Boundary terms in a cluster bound for the spinless t–V model on the Lieb ladder at n = 1/2

Spinless fermions move on an infinite one-dimensional lattice with sites A, B, C, D and E in each cell. Each cell's bonds, with the far end's cell offset in brackets, are of two types:
  α: A–C, B–D, C–A(1), D–B(1)
  β: A–E, B–E
Coordination numbers are 3 for A and B, and 2 for C, D and E.

  H = Σ_bonds [−t T_ij + V q_i q_j],

with T_ij = c†_i c_j + h.c. and q_i = n_i − ½. Here t = 1 and V = 4. There are n = 1/2 fermions per site, or 5/2 per cell, and e is the ground-state energy per site.

Take the cluster A0 C0 D0 A1 B1 C1 E1, with sites numbered 1 to 7 in that order. Sites are named by position, so B1 is site B of cell 1. Which equalities between the means of equivalent operators raise its lower bound on e most, once the weights of H's own terms are optimized?

Bounds are rounded outwards (lower ones down, upper ones up). Gaps and percentages come from the printed numbers.

Averaging a ground state over the lattice's symmetries keeps its energy and gives equivalent terms equal means. The equivalent sites are A ~ B and C ~ D. So if a cluster operator h has the same total coefficient, for each type of term, as one cell of H, then 5e = ⟨h⟩, which is at least the lowest level λ of h over all sectors of particle number. Particle–hole symmetry makes a chemical potential unnecessary. A cluster's means refer to the lowest state of h, or to a mixture if there are several. The cluster has the bonds α 12 24 35 46, β 47 57. Equal weights give
  h = −(T_12 + T_24 + T_35 + T_46 + T_47 + T_57) + 4(q_1 q_2 + q_2 q_4 + q_3 q_5 + q_4 q_6 + q_4 q_7 + q_5 q_7),
and e ≥ −1.5351. The largest sector has 35 states. Some of the means that should agree are (uncertified)
  T_12 0.797, T_24 0.229, T_35 0.668, T_46 0.556;
  q_1 q_2 −0.241, q_2 q_4 −0.136, q_3 q_5 −0.222, q_4 q_6 −0.218;
  T_47 0.349, T_57 0.401.
The optimized weights round to
  h = −0.66 T_12 − 1.39 T_24 − 1.95 T_46 − 1.51 T_47 − 0.49 T_57 − 0.29 q_1 q_2 + 11.29 q_2 q_4 + 0.74 q_3 q_5 + 4.26 q_4 q_6 + 8.15 q_4 q_7 − 0.15 q_5 q_7.
With 0, 1, 2, … fermions the lowest levels are about 6.00, −6.74, −7.109, −7.113, −7.113, −7.109, −6.74, 6.00. The proved minimum gives e ≥ −7.1135/5 = −1.4227. A separate certificate, not shown, has less rounded coefficients, and its own minimum over all particle numbers gives −1.4225.

Upper bounds come from trial states. Uncorrelated sites, filled at random, have energy 0. A Hartree–Fock state in a quadrupled cell (densities that differ by up to 0.87 on equivalent sites) gives e ≤ −1.1558. Matrix-product states of bond dimension 16 and 100 give e ≤ −1.0570 and −1.1776. Large domains of trial states with densities 2/5 and 3/5 give e ≤ −1.3893. A gap is the distance from a lower bound to −1.3893, relative to the energy 1.3893 gained over the uncorrelated sites.

If operators F and G are equivalent in the lattice, a multiple of F − G may be added to h, and the best one forces ⟨F⟩ = ⟨G⟩. For the five types of operator whose means disagree most, among simple ones on up to three orbitals, imposing just the most violated relation gives
  T_13 − T_56, with mean 0.185: e ≥ −1.4219;
  q_3 q_4 − q_5 q_6, with mean 0.047: e ≥ −1.4142;
  q_6 q_7 − q_3 q_7, with mean 0.029: e ≥ −1.4180;
  q_5 T_67 − q_4 T_37, with mean 0.028: e ≥ −1.4179;
  q_2 T_15 − q_3 T_15, with mean 0.026: e ≥ −1.4222.
Each step below makes such trials and keeps the best, reoptimizing all coefficients. An arrow is a translation, and ~ another symmetry.
step | F | G | their sites | ⟨F⟩, ⟨G⟩ before | both after | lower bound | its rise as a share of the starting gap
1 | q_3 q_4 | q_5 q_6 | D0 A1 ~ B1 C1 | −0.142, −0.189 | −0.172 | −1.4142 | 25%
2 | q_5 T_67 | q_4 T_37 | B1 C1 E1 ~ A1 D0 E1 | 0.033, 0.017 | 0.022 | −1.4121 | 6.3%
3 | q_6 T_37 | q_3 T_67 | C1 D0 E1 ~ D0 C1 E1 | −0.021, −0.032 | −0.024 | −1.4114 | 2.1%
4 | q_5 T_27 | q_5 T_67 | B1 C0 E1 ~ B1 C1 E1 | 0.035, 0.023 | 0.026 | −1.4104 | 3.0%
5 | q_2 q_5 | q_1 q_3 | C0 B1 ~ A0 D0 | −0.173, −0.182 | −0.174 | −1.4101 | 0.9%
6 | T_13 | T_25 | A0 D0 ~ C0 B1 | 0.012, −0.062 | −0.052 | −1.4098 | 0.9%
7 | q_5 T_37 | q_4 T_67 | B1 D0 E1 ~ A1 C1 E1 | −0.030, −0.036 | −0.035 | −1.4097 | 0.3%
8 | q_3 T_15 | q_2 T_15 | D0 A0 B1 ~ C0 A0 B1 | 0.034, 0.028 | 0.010 | −1.4096 | 0.3%
9 | T_34 | T_25 | D0 A1 ~ C0 B1 | −0.038, −0.046 | −0.040 | −1.4096 | 0%
10 | T_34 | T_56 | D0 A1 ~ B1 C1 | −0.040, −0.043 | −0.041 | −1.4096 | 0%

At step 2 the largest mismatch, 0.102 between T_13 and T_25, would have gained 0.0003, against 0.0021 for the one kept.

Optimizing the weights of H's terms imposes 8 relations and gives −1.4225. Whole families add to that:
family | more relations | lower bound | share of that gap closed
+ q_i q_j | 5 | −1.4121 | 31%
+ q_k T_ij | 13 | −1.4155 | 21%
+ T_ij | 3 | −1.4194 | 9.3%
+ the families on up to two orbitals together | 8 | −1.4111 | 34%
+ the families on up to three orbitals together | 21 | −1.4086 | 42%
The single families' largest mismatches at the optimized weights are q_3 q_4 −0.142 against q_5 q_6 −0.189; q_5 T_67 0.045 against q_4 T_37 0.017; T_13 0.027 against T_56 −0.158.
The last row took 0.3 s from a warm start, and the ten chosen relations reach 93% of its gain over their starting point.

The gap 0.0193 of the best bound splits among the terms of H by the difference of their uncertified means:
term | coefficient per site | mean in the bound | in the best trial state | part of the gap
T_ij on α bonds | −0.8 | 0.3566 | 0.2989 | 0.0462
q_i q_j on α bonds | 3.2 | −0.2101 | −0.2148 | −0.0150
T_ij on β bonds | −0.4 | 0.3143 | 0.2986 | 0.0063
q_i q_j on β bonds | 1.6 | −0.2034 | −0.2148 | −0.0182

Result: −1.4086 ≤ e ≤ −1.3893, a gap of 1.4%. The lower bound comes from adding the families on up to three orbitals together, by a separate certificate that is not shown. The best single-domain mean-field energy found, −1.1558, is too high by 0.2335 to 0.2528.